The Neumann gap of a polyomino of 15 squares

· · A · · · ·
· B C D · · ·
· E F G H I J
K L M · · · ·
· · N O · · ·

With ∂ψ/∂n = 0 on the boundary of these 15 unit squares, the continuum −∇² has λ₁ = 0. Bound λ₂. Where is its eigenfunction steepest?

Bounds are rounded outwards (lower ones down, upper ones up). Widths come from the printed bounds.

Let m be the mean of ψ on a square. Over adjacent pairs, Σ(m − m′)² ≤ ∫|∇ψ|², and the variance within the squares is at most ∫|∇ψ|²/π². Adding the variances between and within them gives 1/λ₂ ≤ 1/a + 1/π², where a is the gap of the squares' graph Laplacian.

Dropping BE, DG and LM leaves a tree. Join every pair of squares by its path. By Cauchy–Schwarz, 15/a is at most the largest total length of the paths through one link.

link | smaller side | sizes | each side's summed distances to it | total length
FG | GHIJ | 4, 11 | 6, 19 | 4×11 + 11×6 + 4×19 = 186
CF | ABCD | 4, 11 | 3, 22 | 4×11 + 11×3 + 4×22 = 165
GH | HIJ | 3, 12 | 3, 30 | 3×12 + 12×3 + 3×30 = 162
EF | EKL | 3, 12 | 3, 23 | 3×12 + 12×3 + 3×23 = 141
FM | MNO | 3, 12 | 3, 23 | 3×12 + 12×3 + 3×23 = 141
HI | IJ | 2, 13 | 1, 42 | 2×13 + 13×1 + 2×42 = 123
EL | KL | 2, 13 | 1, 35 | 2×13 + 13×1 + 2×35 = 109
MN | NO | 2, 13 | 1, 35 | 2×13 + 13×1 + 2×35 = 109
IJ | J | 1, 14 | 0, 55 | 14 + 55 = 69
KL | K | 1, 14 | 0, 48 | 14 + 48 = 62
NO | O | 1, 14 | 0, 48 | 14 + 48 = 62
AC | A | 1, 14 | 0, 35 | 14 + 35 = 49
BC | B | 1, 14 | 0, 35 | 14 + 35 = 49
CD | D | 1, 14 | 0, 35 | 14 + 35 = 49

So a ≥ 5/62 and λ₂ ≥ 0.0799. The full Laplacian has the diagonal (1, 2, 4, 2, 3, 4, 3, 2, 2, 1, 1, 3, 3, 2, 1). With 0.156 taken off it, the pivots are 0.844, 1.84, 2.12, 1.37, 2.11, 2.35, 1.19, 1.00, 0.847, −0.337, 0.844, 1.14, 1.55, 1.20, 0.0087. Only J's is negative, so a > 0.156 and λ₂ ≥ 0.153. From above, try a bilinear ψ with these corner values:

 ·  · −1 −2  ·  ·  ·  ·
 · −3 −2 −1  1  ·  ·  ·
 · −4 −3  0  4 13 19 21
−7 −6 −5 −2  6 13 19 21
−7 −7 −7 −8 −9  ·  ·  ·
 ·  · −8 −9 −9  ·  ·  ·

Summed from A to O, ∫|∇ψ|² = (4 + 12 + 28 + 82 + 30 + 78 + 232 + 394 + 216 + 24 + 4 + 16 + 118 + 12 + 4)/6 = 209, ∫ψ² = (82 + 330 + 94 + 76 + 744 + 264 + 256 + 3112 + 9324 + 14412 + 1642 + 1414 + 1144 + 2310 + 2758)/36 = 2109/2 and ∫ψ = −1/4. Without its mean, ψ gives λ₂ ≤ 0.199. On triangles of diameter h, Crouzeix–Raviart elements with Liu's correction, and conforming linear ones, give these lower and upper bounds:

h | edges | lower | upper | width/upper | time
1 | 103 | 0.166 | 0.199 | 17% | 8 ms
1/2 | 386 | 0.175 | 0.189 | 7.4% | 10 ms
1/4 | 1492 | 0.1795 | 0.1845 | 2.7% | 30 ms
1/8 | 5864 | 0.1809 | 0.1830 | 1.1% | 0.3 s (also bounding λ₃ to λ₆)

As the last mesh also gives λ₃ ≥ 0.395, the level is simple. An accurate trial state spends these percentages of its kinetic energy in each square, uncertified:

 ·  · <1  ·  ·  ·  ·
 ·  1  3  5  ·  ·  ·
 ·  2  8 23 30 14  2
<1  1  8  ·  ·  ·  ·
 ·  ·  2  1  ·  ·  ·

G, H and I take 67% of it, on 20% of the area.